10 repelling beads joined by 9 springs into a tree

Classical beads a to j move in three dimensions. Each of the springs ab, bc, cd, ci, cj, de, ef, eg, eh has the energy r²/2, and each of the 45 pairs of beads adds 1/r², r being their distance. Springs can cross. Enclose the lowest energy E₀.

Bounds are rounded outwards (lower ones down, upper ones up), the best c down, and energies in other dimensions up. Unless stated otherwise, gaps come from the printed bounds.

For any w > 0, 1/r² ≥ m(w) − wr²/2 with m = √(2w), and equality at w = 2/r⁴. Giving each pair a weight w leaves Σ m(w) plus a quadratic form in the positions, with the matrix Ω = L − L(w), where L is the springs' graph Laplacian and L(w) that of the weights. So Ω ⪰ 0 proves E₀ ≥ Σ m(w).

Equal weights. The degrees are 1, 2, 4, 2, 4, 1, 1, 1, 1, 1, and det(λ − L) = λ(λ − 1)³(λ⁶ − 15λ⁵ + 82λ⁴ − 200λ³ + 217λ² − 89λ + 10). Its lowest nonzero root, 0.17749, must cover the eigenvalue 10w of L(w), so w = 0.01774 (rounded down) and E₀ ≥ 8.47.

Paths. There are 9, 14, 9, 10, 3 pairs at graph distances D = 1, 2, 3, 4, 5. Try w = c/D⁴. By Cauchy–Schwarz a pair's r² is at most D times the sum of r² along a shortest path, so it loads each spring there by c/D³, shared equally among such paths. The loads, divided by c, are
cd: 1 + 4/8 + 7/27 + 10/64 + 3/125 = 1.9395
de: 1 + 4/8 + 6/27 + 10/64 + 3/125 = 1.9025
bc: 1 + 4/8 + 4/27 + 4/64 + 3/125 = 1.7346
ci cj: 1 + 3/8 + 2/27 + 3/64 = 1.4959
ef eg eh: 1 + 3/8 + 1/27 + 3/64 + 1/125 = 1.4669
ab: 1 + 1/8 + 3/27 + 1/64 + 3/125 = 1.2757
Loads up to 1 keep Ω ⪰ 0, so c ≈ 0.5156. The unrounded c gives m ≈ 1.0155, 0.2539, 0.1128, 0.0635, 0.0406 and E₀ ≥ 14.46. Testing Ω directly allows c = 0.6093, for 15.72.

Free weights. E is convex in the Gram matrix of the beads, so its minimum in 9 dimensions is easy to find, and its unrounded distances give the best w, here rounded down.
pairs | D | r | w | m | r in 3D
ab | 1 | 1.266 | 0.777 | 1.2466 | 1.27
bc | 1 | 1.433 | 0.474 | 0.9737 | 1.43
cd | 1 | 1.500 | 0.394 | 0.8877 | 1.50
ci cj | 1 | 1.350 | 0.601 | 1.0964 | 1.35
de | 1 | 1.490 | 0.405 | 0.9000 | 1.49
ef eg eh | 1 | 1.348 | 0.606 | 1.1009 | 1.35
ac | 2 | 2.698 | 0.0377 | 0.2746 | 2.70
bd | 2 | 2.572 | 0.0457 | 0.3023 | 2.58
bi bj | 2 | 2.197 | 0.0858 | 0.4142 | 2.19
ce | 2 | 2.990 | 0.025 | 0.2236 | 2.99
df dg dh | 2 | 2.404 | 0.0598 | 0.3458 | 2.41
di dj | 2 | 2.346 | 0.066 | 0.3633 | 2.35
fg fh gh | 2 | 2.103 | 0.102 | 0.4517 | 2.10
ij | 2 | 2.109 | 0.101 | 0.4494 | 2.11
ad | 3 | 3.752 | 0.01 | 0.1414 | 3.76
ai aj | 3 | 3.281 | 0.0172 | 0.1855 | 3.28
be | 3 | 3.962 | 0.00812 | 0.1274 | 3.97
cf cg ch | 3 | 3.775 | 0.00984 | 0.1403 | 3.77–3.79
ei ej | 3 | 3.681 | 0.0108 | 0.1470 | 3.69
ae | 4 | 5.046 | 0.00308 | 0.0785 | 5.06
bf bg bh | 4 | 4.685 | 0.00415 | 0.0911 | 4.54–4.98
fi fj gi gj hi hj | 4 | 4.404 | 0.00531 | 0.1031 | 4.20–4.75
af ag ah | 5 | 5.712 | 0.00187 | 0.0612 | 5.49–6.16
Ω has the diagonal 0.132, 0.511, 1.838, 0.834, 1.719, 0.104, 0.104, 0.104, 0.102, 0.102, and exact elimination finds only the positive pivots 0.132, 0.135, 0.243, 0.164, 0.242, 0.001, 0.001, 0.0005, 0.0006. So E₀ ≥ 17.209. Weights of 14 digits (<0.01 s) give 17.2218, and with the best of 150 descents in 3D,
17.2218 ≤ E₀ ≤ 17.2278.

Relative to the upper bound, the gap is 51% with equal weights, 16% with paths, 8.8% with the best c and 0.035% with free weights. The relaxed optimum spans 5 dimensions (numerically), with Σx² = 39.8, 5.76, 2.22, 2.21, 2.21 along its principal axes. The trial has Σx² = 40.1, 7.85, 4.43. Of the gap, from unrounded values, 0.2% is the quadratic form Ω, and the tangents lose 99.8%, led by the rows of fi (63.1%), af (18.4%) and bf (17.6%). The best energies found in 1D (27.4845) and in 2D (17.5675) obey the same bound.